Lower bounds from smaller clusters, for charges (+3, +2, −1, −2, −2) of masses (1, 1, 1, 1, 1)

Five point charges move in continuous three-dimensional space, with H = Σ pᵢ²/2mᵢ + Σᵢ<ⱼ qᵢqⱼ/rᵢⱼ and ħ = 1. Particles 1 to 5 have charges +3, +2, −1, −2, −2 and masses 1, 1, 1, 1, 1. E is the bottom of the spectrum, at zero total momentum, with identical particles symmetric in space. Labels such as 13 name groups of particles. Bound E by splitting H.

Bounds are rounded outwards (lower ones down, upper ones up). Gaps, and percentages of them, come from the printed numbers.

If H is split into pieces, E is at least the sum of their ground energies. An attraction −g/r with kinetic energy νk²/2, where the momentum k is conjugate to the separation, has the ground energy −g²/(2ν). An isolated pair has ν = 1/mᵢ + 1/mⱼ:
attracting pairs | g | ν | energy alone
13 | 3 | 2 | −2.25
14, 15 | 6 | 2 | −9
23 | 2 | 2 | −1
24, 25 | 4 | 2 | −4

Drop the repulsions (12, 34, 35, 45) and divide each particle's kinetic energy equally among its attractions. Rounded down, the pairs get ν₁₃ = ν₁₄ = ν₁₅ = ν₂₃ = ν₂₄ = ν₂₅ = 5/6, so E ≥ −½[9/(5/6) + 2 × 36/(5/6) + 4/(5/6) + 2 × 16/(5/6)] = −70.200. Better, particle 1 gives 0.5 to 14 and 0.5 to 15; 2 gives 0.5 to 24 and 0.5 to 25; 3 gives 0.6 to 13 and 0.4 to 23; 4 gives 0.7 to 14 and 0.3 to 24; 5 gives 0.7 to 15 and 0.3 to 25. Then ν₁₃ = 0.6; ν₁₄ = ν₁₅ = 1.2; ν₂₃ = 0.4; ν₂₄ = ν₂₅ = 0.8, and E ≥ −½[9/0.6 + 2 × 36/1.2 + 4/0.4 + 2 × 16/0.8] = −62.500.

At zero total momentum p₁ can be eliminated, and any combination Σcₙpₙ with cⱼ − cᵢ = 1 (and c₁ = 0) is conjugate to the separation of i and j. A semidefinite program picks
k₁₃ = 0.29p₂ + p₃ + 0.2p₄ + 0.2p₅, ν₁₃ = 1.117
k₁₄ = 0.52p₂ + 0.4p₃ + p₄ + 0.34p₅, ν₁₄ = 1.576
k₁₅ = 0.52p₂ + 0.4p₃ + 0.34p₄ + p₅, ν₁₅ = 1.576
k₂₃ = −0.35p₂ + 0.65p₃ − 0.05p₄ − 0.05p₅, ν₂₃ = 0.78
k₂₄ = −0.63p₂ − 0.13p₃ + 0.37p₄ − 0.14p₅, ν₂₄ = 1.201
k₂₅ = −0.63p₂ − 0.13p₃ − 0.14p₄ + 0.37p₅, ν₂₅ = 1.201
To three decimals, Σνk² is 1.995p₂² + 1.991p₃² + 1.993p₄² + 1.993p₅² + 1.998p₂·p₃ + 2.005p₂·p₄ + 2.005p₂·p₅ + 2.014p₃·p₄ + 2.014p₃·p₅ + 1.988p₄·p₅, and twice the kinetic energy is 2p₂² + 2p₃² + 2p₄² + 2p₅² + 2p₂·p₃ + 2p₂·p₄ + 2p₂·p₅ + 2p₃·p₄ + 2p₃·p₅ + 2p₄·p₅. Unrounded, the latter minus the former is positive semidefinite. So E ≥ −½[9/1.117 + 2 × 36/1.576 + 4/0.78 + 2 × 16/1.201] ≥ −42.758.

A triple can also keep part of a repulsion. Each takes a positive part of the kinetic form, which fixes its three ν (rounded here, with their shares of the isolated values; the rest of each is spent in triples that lack that pair). Its energy is at least inf (hφ)/φ for its Hamiltonian h and any φ > 0 (Barta). Here log φ is a polynomial of 255 terms in compactified distances, and Bernstein expansions verify the infimum. With optimized shares:
134 (and likewise 135): potential −1.35/r₁₃ − 0.84/r₁₄ + 1.22/r₃₄, with ν₁₃ = 0.6670 (33%), ν₁₄ = 0.2782 (14%), ν₃₄ = 0.1608 (8.0%). Its pair 13 alone would have −1.366, and the triple is above −1.3756.
145: potential −2.88/r₁₄ − 2.88/r₁₅ + 3.32/r₄₅, with ν₁₄ = 0.8846 (44%), ν₁₅ = 0.8846 (44%), ν₄₅ = 0.1270 (6.4%). Its pair 14 alone would have −4.688, and the triple is above −4.7285.
234 (and likewise 235): potential −0.85/r₂₃ − 0.6/r₂₄ + 0.78/r₃₄, with ν₂₃ = 0.4926 (25%), ν₂₄ = 0.2802 (14%), ν₃₄ = 0.0580 (2.9%). Its pair 23 alone would have −0.7334, and the triple is above −0.7379.
245: potential −0.64/r₂₄ − 0.64/r₂₅ + 0.68/r₄₅, with ν₂₄ = 0.3067 (15%), ν₂₅ = 0.3067 (15%), ν₄₅ = 0.0106 (0.53%). Its pair 24 alone would have −0.6678, and the triple is above −0.7353.
123: potential −0.3/r₁₃ − 0.3/r₂₃ + 0.18/r₁₂, with ν₁₃ = 0.2321 (12%), ν₂₃ = 0.2639 (13%), ν₁₂ = 0.0065 (0.33%). Its pair 13 alone would have −0.1939, and the triple is above −0.3001.
124 (and likewise 125): potential −2.28/r₁₄ − 2.76/r₂₄ + 2.91/r₁₂, with ν₁₄ = 0.7804 (39%), ν₂₄ = 1.1084 (55%), ν₁₂ = 0.0983 (4.9%). Its pair 24 alone would have −3.436, and the triple is above −3.4585.
So E ≥ −2 × 1.3756 − 4.7285 − 2 × 0.7379 − 0.7353 − 0.3001 − 2 × 3.4585 ≥ −16.908.

From above, 300 correlated Gaussians give E ≤ −14.227, in ball arithmetic. Relative to that energy:
pieces | E ≥ | gap | seconds
pairs, equal shares | −70.200 | 393% | –
pairs, tuned shares | −62.500 | 339% | –
pairs, mixed momenta | −42.758 | 201% | 0.02
triples | −16.908 | 19% | 130
Thus −16.908 ≤ E ≤ −14.227, from the row for triples. Triples close 91% of the gap that pairs leave.

The rest is uncertified. The triples' own trial energies add up to −16.793, so up to about 4.3% of their gap comes from bounding them, and the rest from the splitting. With the repulsions dropped, the best triples would give about −41.4. In the Gaussian state the repulsion is 6.36 (12), 2.88 (34, 35) and 5.28 (45), or 51% of the pairs' gap of 28.531. Each triple's mean in that state exceeds its bound. The last column is the loss, relative to |E|, of the best splitting without that triple and its copies.
triple | mean | excess, over all copies | loss without it
134 (×2) | −1.1213 | 0.5086 | 13%
145 | −4.2288 | 0.4997 | 32%
234 (×2) | −0.5086 | 0.4586 | 6.2%
245 | −0.4137 | 0.3216 | 2.0%
123 | −0.1798 | 0.1203 | under 0.5%
124 (×2) | −3.0729 | 0.7712 | 58%

The relaxations' optimal ⟨1/r⟩, beside the Gaussian state's:
pairs | coupling | pairs' optimum | triples' optimum | Gaussians
12 | +6 | dropped | 0.83 | 1.06
13 | −3 | 2.69 | 1.3 | 0.797
14, 15 | −6 | 3.81 | 2.1 | 2.29
23 | −2 | 2.56 | 1.2 | 0.799
24, 25 | −4 | 3.33 | 1.6 | 1.43
34, 35 | +2 | dropped | 0.65 | 0.720
45 | +4 | dropped | 0.87 | 1.32